Five pairs in 10 levels of a rectangular box, with constant pairing

A grain has 10 twofold levels at ε₁, …, ε₁₀ = 0, 0.7, 1.6, 2.6, 3.3, 5.1, 6.5, 8.2, 9, 9. With b_i† creating a pair in level i and n_i = b_i†b_i = 0 or 1, H = Σ 2ε_i n_i − Σ G_ij b_i†b_j, where G_ij = 0.8 for all i and j. Bound the lowest energy E of 10 electrons that are all paired (252 states).

Bounds are rounded outwards (lower ones down, upper ones up). Gaps come from the printed numbers.

The best single filling of five levels gives E ≤ 16.4 − 4 = 12.4. Second-order perturbation theory lowers that by 0.8²/3.6 + 0.8²/5 + 0.8²/6.4 + 0.8²/7 + … (25 terms) ≈ 1.584, to 10.816, which the bounds below show to be over E. ⟨H⟩ is linear in the positive matrix P_ij = ⟨b_i†b_j⟩ of trace 5, and a single pair's energies are ≥ −2.93, 0.72, 2.52, 4.54, …, so E ≥ 5·(−2.93) = −14.65. Yang's cap of 5·6/10 = 3 on P's eigenvalues gives E ≥ 3·(−2.93) + 2·0.72 ≥ −7.35.

Projected BCS gives E ≤ 8.805 and diagonalization gives E ≤ 8.725, a gain of 3.675 on the single filling, and gaps are shares of that. Minimizing ⟨H⟩ under more and more conditions that every state obeys (⪰ 0 marks a Gram matrix) gives lower bounds:
(1) P ⪰ 0, ⟨n_i⟩ ≤ 1 and Σ⟨n_i⟩ = 5 (55 moments, 20 ms): E ≥ −11.418, gap 548%. This optimum has |P(1,2)| = 1.00, above √((1 − ⟨n₁⟩)(1 − ⟨n₂⟩)) = √((1 − 1.00)(1 − 1.00)), which (2) forbids.
(2) Holes, ⟨b_i b_j†⟩ ⪰ 0 (55 moments, 30 ms): E ≥ 5.165, gap 97%.
(3) Positive density matrices for all 45 sets of two levels (100 moments, 0.1 s): E ≥ 5.165, no gain to these digits.
(4) ⟨n_i n_j⟩ ⪰ 0 and Σ_j ⟨n_i n_j⟩ = 5⟨n_i⟩ (100 moments, 0.1 s): E ≥ 8.520, gap 5.6%.
(5) The 20 matrices ⟨m b_i†b_j + (1 − m) b_j b_i†⟩ ⪰ 0, with m = n_k or 1 − n_k and i, j ≠ k (100 moments, 0.2 s): E ≥ 8.520, no gain to these digits.
(6) Both halves of (5) separately, with Σ_(k≠i,j) ⟨n_k b_i†b_j⟩ = 4 P_ij for i ≠ j (460 moments, 0.4 s): E ≥ 8.539, gap 5.1%.
At (5), dropping (2) gives 8.457, (3) gives 5.720 and (4) gives 7.254.

Some of the moments at some of these optima (uncertified), beside the trial states':
optimum | (1) | (2) | (4) | (6) | projected BCS | diagonalization
⟨n₁⟩ | 1.00 | 0.77 | 0.93 | 0.93 | 0.93 | 0.93
⟨n₂⟩ | 1.00 | 0.70 | 0.91 | 0.91 | 0.92 | 0.92
⟨n₃⟩ | 1.00 | 0.57 | 0.88 | 0.88 | 0.88 | 0.89
⟨n₄⟩ | 0.84 | 0.50 | 0.82 | 0.82 | 0.82 | 0.83
⟨n₅⟩ | 0.54 | 0.50 | 0.75 | 0.75 | 0.76 | 0.76
⟨n₆⟩ | 0.23 | 0.50 | 0.30 | 0.31 | 0.31 | 0.30
⟨n₇⟩ | 0.15 | 0.50 | 0.16 | 0.16 | 0.16 | 0.16
⟨n₈⟩ | 0.09 | 0.40 | 0.09 | 0.09 | 0.08 | 0.08
⟨n₉⟩ | 0.08 | 0.28 | 0.07 | 0.07 | 0.07 | 0.07
⟨n₁₀⟩ | 0.08 | 0.28 | 0.07 | 0.07 | 0.07 | 0.07
P(5,1) | 0.73 | 0.34 | 0.11 | 0.11 | 0.12 | 0.11
P(5,4) | 0.67 | 0.50 | 0.17 | 0.17 | 0.18 | 0.18
P(5,6) | 0.35 | 0.50 | 0.34 | 0.33 | 0.28 | 0.29
P(5,7) | 0.28 | 0.50 | 0.23 | 0.23 | 0.22 | 0.22
P(5,10) | 0.20 | 0.37 | 0.14 | 0.14 | 0.15 | 0.15
P's top eigenvalue | 5.00 | 4.03 | 1.87 | 1.87 | 1.84 | 1.83

So E is 8.539 to 8.725, with the lower bound from step (6), whose own certificate isn't printed. Other sectors are bounded by separate runs of step (6) and of the trial states. With levels 5 and 6 blocked by single electrons (energy 3.3 + 5.1) and four pairs in the rest, the total is 13.766 to 13.795. Breaking that pair changes the energy by 5.041 to 5.256, against 1.8 without interaction. With levels 4 and 6 blocked by single electrons (energy 2.6 + 5.1) and four pairs in the rest, the total is 14.369 to 14.404. Breaking that pair changes the energy by 5.644 to 5.865, against 2.5 without interaction.